Is there a complete gap above band 1 of a hexagonal lattice with space group P6̄m2?

An atom in the infinite continuum has H = −∇² + V with

V = 0.6 [sin x − sin y − sin(x − y)] − 0.6 [sin x − sin y − sin(x − y)] cos z.

The coordinates are the phases bᵢ·r of the cell's reciprocal basis, so ∇² = ∂x² + ∂x∂y + ∂y² + 1.5∂z², with energies in units of ħ²b₁²/2m. Reciprocal vectors G = (h, j, l) have integer entries, and |G|² = h² + hj + j² + 1.5l². Bound Δ = min E₂(k) − max E₁(k), over the whole Brillouin zone of the primitive cell.

Bounds are rounded outwards (lower ones down, upper ones up), and squared distances are rounded up. Percentages and bounds on Δ come from the printed numbers, unless marked “before rounding” or “by slope”.

Term by term V ≥ −(0.6×3 + 0.6×3) = −3.6, and subdividing the cell proves V ≥ v = −3.12.

Symmetry and time reversal leave 1/24 of the zone, a polyhedron with corners Γ = (0, 0, 0), M = (1/2, 0, 0), K = (1/3, 1/3, 0), A = (0, 0, 1/2), L = (1/2, 0, 1/2) and H = (1/3, 1/3, 1/2), where |k|² ≤ 17/24. Plane waves up to a cutoff give upper bounds. On the rest H(k) ≥ d(G) = (|G| − |k|max)² − 3.12. If every d exceeds 0.6, subtracting Σ V|G⟩⟨G|V/(d − 0.6) over them (Schur) gives a lower matrix, whose levels below 0.6 are lower bounds at every k. Where a coarse search puts the edges, the two matrices give:

G² up to | waves | least d | E₁ at H | E₂ at M
3 | 27 | (√4 − 0.842)² − 3.12 ≈ −1.8 | ≤ −0.460, no lower bound | ≤ 0.246, no lower bound
6 | 59 | (√7 − 0.842)² − 3.12 ≈ 0.1 | ≤ −0.608, no lower bound | ≤ 0.183, no lower bound
10.5 | 149 | (√12 − 0.842)² − 3.12 ≈ 3.8 | [−0.6590, −0.6555] | [0.17284, 0.17356]
16.5 | 271 | (√17.5 − 0.842)² − 3.12 ≈ 8.0 | [−0.65722, −0.65707] | [0.173262, 0.173280]

With 271 waves, the symmetry points and corners show that Δ ≤ 0.174 + 0.658 = 0.832:

k | levels for V = 0 | E₁ | E₂
Γ | 0, 1 (×6) | [−0.770, −0.769] | [0.462, 0.463]
M | 1/4 (×2) | [−0.752, −0.750] | [0.173, 0.174]
K | 1/3 (×3) | [−0.749, −0.748] | [0.179, 0.180]
A | 3/8 (×2) | [−0.670, −0.669] | [0.179, 0.180]
L | 5/8 (×4) | [−0.659, −0.658] | [0.271, 0.272]
H | 17/24 (×6) | [−0.658, −0.657] | [0.286, 0.287]

In between, use that H(k) − |k|² is affine in k. Cut the domain into eight cells and freeze the lowest state of each centre. Its energy is at least E₁ and convex in k, so the corners prove E₁ ≤ −0.504, as the worst cell keeps the better bound that the same test gave on a larger cell, from which it was cut:

corners (worst 6 cells) | top Ritz value there | bound kept from a larger cell
Γ, A, L, (1/6, 1/6, 1/4) | −0.619, −0.562, −0.480, −0.694 | −0.504 on Γ, A, L, H
(1/4, 0, 1/4), M, L, (1/6, 1/6, 1/4) | −0.699, −0.668, −0.524, −0.687 | –
(1/6, 1/6, 1/4), (5/12, 1/6, 1/4), K, H | −0.670, −0.698, −0.674, −0.532 | –
(1/6, 1/6, 1/4), M, L, H | −0.669, −0.618, −0.569, −0.545 | –
(1/6, 1/6, 1/4), A, L, H | −0.635, −0.553, −0.599, −0.575 | –
Γ, M, K, (1/6, 1/6, 1/4) | −0.660, −0.698, −0.672, −0.679 | –

For E₂, cut the domain afresh, and in each cell add to the lower matrix a large multiple of the projector on the centre's lowest state. That has rank one, so the least eigenvalue μ is still at most E₂. For any point c, μ − |k − c|² is concave in k, so its least value at the corners bounds the whole cell. With rounded entries this gives E₂ ≥ 0.072:

corners (worst 6 cells) | μ there | c | squared distance to c | least difference
(1/6, 1/6, 1/4), M, L, H | 0.278, 0.169, 0.201, 0.210 | (0.43, 0.15, 0.23) | 0.066, 0.097, 0.127, 0.135 | 0.072
(1/6, 1/6, 1/4), (5/12, 1/6, 1/4), K, H | 0.274, 0.258, 0.175, 0.177 | (0.33, 0.33, 0.25) | 0.081, 0.021, 0.094, 0.094 | 0.081
Γ, A, L, H | 0.376, 0.145, 0.225, 0.233 | (0.12, 0.12, 0.4) | 0.284, 0.059, 0.129, 0.152 | 0.081
Γ, M, (1/4, 0, 1/4), (1/6, 1/6, 1/4) | 0.408, 0.121, 0.310, 0.295 | M | 0.250, 0, 0.157, 0.178 | 0.117
Γ, M, K, (1/6, 1/6, 1/4) | 0.369, 0.141, 0.142, 0.301 | (0.4, 0.16, 0) | 0.250, 0.020, 0.023, 0.147 | 0.119
(1/6, 1/6, 1/4), M, K, (5/12, 1/6, 1/4) | 0.289, 0.169, 0.168, 0.258 | (0.4, 0.17, 0.01) | 0.142, 0.023, 0.021, 0.087 | 0.146

Conversely, E₁ ≥ −0.65722 at H and E₂ ≤ 0.17328 at M, so Δ ≤ 0.83050. The slack is the distance to that, as a share of its size. Now bisect the worst cell repeatedly, each half keeping its parent's bound if that is better. Here the corner values and distances aren't rounded. For comparison, the last column uses only that √(E + 3.12) has slope at most 1 in k, with at least as many cells.

cells | max E₁ ≤ | min E₂ ≥ | Δ ≥ | slack | time | Δ ≥, by slope
3 + 3 | −0.419 | 0.004 | 0.423 | 49% | 0.4 s | −2.644
8 + 8 | −0.504 | 0.074 | 0.578 | 30% | 1.4 s | −1.809
40 + 40 | −0.617 | 0.158 | 0.775 | 6.7% | 7.7 s | −0.602
200 + 200 | −0.6521 | 0.1732 | 0.8253 | 0.63% | 40 s | 0.091
800 + 200 | −0.65688 | 0.17325 | 0.83013 | 0.045% | 58 s | 0.398

So 0.83013 ≤ Δ ≤ 0.83050, and the gap is complete. Before rounding, the cutoff's uncertainty in the two levels behind the upper bound makes up 46% of this interval. Discarding the cells whose bounds rule them out puts the minimum within 0.073 of M, up to symmetry.

The same proof at other depths gives:

V scaled by | max E₁ | min E₂ | Δ
0.25 | [0.464, 0.466] | [0.289, 0.291] | [−0.177, −0.173]
0.5 | [0.143, 0.145] | [0.283, 0.286] | [0.138, 0.143]
0.75 | [−0.236, −0.232] | [0.245, 0.248] | [0.477, 0.484]
1 | [−0.65722, −0.65688] | [0.17325, 0.17328] | [0.83013, 0.83050]

The gap opens between 0.25 and 0.5 times this depth.